Anticommutation bounds for the Kitaev model in a field on a Möbius ladder with 6 rungs

With Pauli matrices X, Y, Z on 12 sites, H is the sum of
2XᵢXⱼ on i–j = 1–12, 2–8, 3–4, 5–11, 6–7, 9–10
2YᵢYⱼ on i–j = 1–7, 2–3, 4–10, 5–6, 8–9, 11–12
ZᵢZⱼ on i–j = 1–2, 3–9, 4–5, 6–12, 7–8, 10–11
−2Zᵢ on every site
Bound its lowest eigenvalue E₀.

Bounds, including those on the stars' eigenvalues, are rounded outwards (lower ones down, upper ones up). Percentages come from the printed bounds.

The 30 terms alone give E₀ ≥ −24×2 − 6×1 = −54. If strings P anticommute in pairs, (Σ cP)² = Σ c². Split H into such groups, and add up their minima:
  2X₁X₁₂ + 2Y₁₁Y₁₂ − 2Z₁₂ ≥ −√12
  2X₂X₈ + 2Y₈Y₉ − 2Z₈ ≥ −√12
  2X₃X₄ + 2Y₂Y₃ − 2Z₃ ≥ −√12
  2X₅X₁₁ + 2Y₅Y₆ − 2Z₅ ≥ −√12
  2X₆X₇ + 2Y₁Y₇ − 2Z₇ ≥ −√12
  2X₉X₁₀ + 2Y₄Y₁₀ − 2Z₁₀ ≥ −√12
  the 12 terms left, one by one, ≥ −18
So E₀ ≥ −6×√12 − 6×1 − 6×2 ≥ −38.785.

Halving some terms between two groups does better:
  X₁X₁₂ + Y₁Y₇ − 2Z₁ ≥ −√6
  X₁X₁₂ + Y₁₁Y₁₂ − 2Z₁₂ ≥ −√6
  X₂X₈ + Y₂Y₃ − 2Z₂ ≥ −√6
  X₂X₈ + Y₈Y₉ − 2Z₈ ≥ −√6
  X₃X₄ + Y₂Y₃ − 2Z₃ ≥ −√6
  X₃X₄ + Y₄Y₁₀ − 2Z₄ ≥ −√6
  X₅X₁₁ + Y₅Y₆ − 2Z₅ ≥ −√6
  X₅X₁₁ + Y₁₁Y₁₂ − 2Z₁₁ ≥ −√6
  X₆X₇ + Y₁Y₇ − 2Z₇ ≥ −√6
  X₆X₇ + Y₅Y₆ − 2Z₆ ≥ −√6
  X₉X₁₀ + Y₄Y₁₀ − 2Z₁₀ ≥ −√6
  X₉X₁₀ + Y₈Y₉ − 2Z₉ ≥ −√6
  the 6 terms left, one by one, ≥ −6
So E₀ ≥ −12×√6 − 6×1 ≥ −35.394.

Or split H into stars, each with the field on a site and half of each of its bonds. Their lowest eigenvalues are at least −2.873 for {1…12}, so E₀ ≥ −34.476.

From above, take a stabilizer state with Z₁ = Z₂ = Z₃ = Z₅ = Z₈ = Z₉ = Z₁₁ = Z₁₂ = +1 and X₆X₇ = Y₄Y₁₀ = −1. Then Z₁Z₂ = Z₁·Z₂ = +1 (frustrated) and Z₃Z₉ = Z₃·Z₉ = +1 (frustrated). The other 18 terms average 0, as each anticommutes with one of these (X₁X₁₂ with Z₁, X₂X₈ with Z₂, X₃X₄ with Z₃, X₅X₁₁ with Z₅, X₉X₁₀ with Z₉, Y₁Y₇ with Z₁, Y₂Y₃ with Z₂, Y₅Y₆ with Z₅, …). So E₀ ≤ −10×2 + 2×1 = −18.

A Lanczos vector on 4096 states certifies E₀ ≤ −25.54613. Relative to that upper bound, the groups are 39% off, the stars 35% and the stabilizer state 30%. A moment bound minimizes ⟨H⟩ requiring only ⟨O†O⟩ ≥ 0, for O in the span of 1 and:
  the 36 single Paulis (39 moments after symmetry): E₀ ≥ −31.334, 23% off
  the 30 terms, knowing only which anticommute (Lovász): E₀ ≥ −34.468, 35% off
  the terms, with their true products (106 moments): E₀ ≥ −26.404, 3.4% off
  + all strings on a site or bond (558 moments, 0.2 s): E₀ ≥ −25.678, 0.52% off
  + products of touching terms (831 moments, 0.8 s): E₀ ≥ −25.613, 0.26% off
  + products of any two terms (4439 moments, 89 s): E₀ ≥ −25.5484, 0.0089% off

Uncertified means of each type of term:
term | Lovász | last relaxation | a ground state
XX | −0.348 | −0.469 | −0.468
YY | −0.348 | −0.469 | −0.468
ZZ | −0.870 | 0.486 | 0.488
Z | 0.870 | 0.717 | 0.718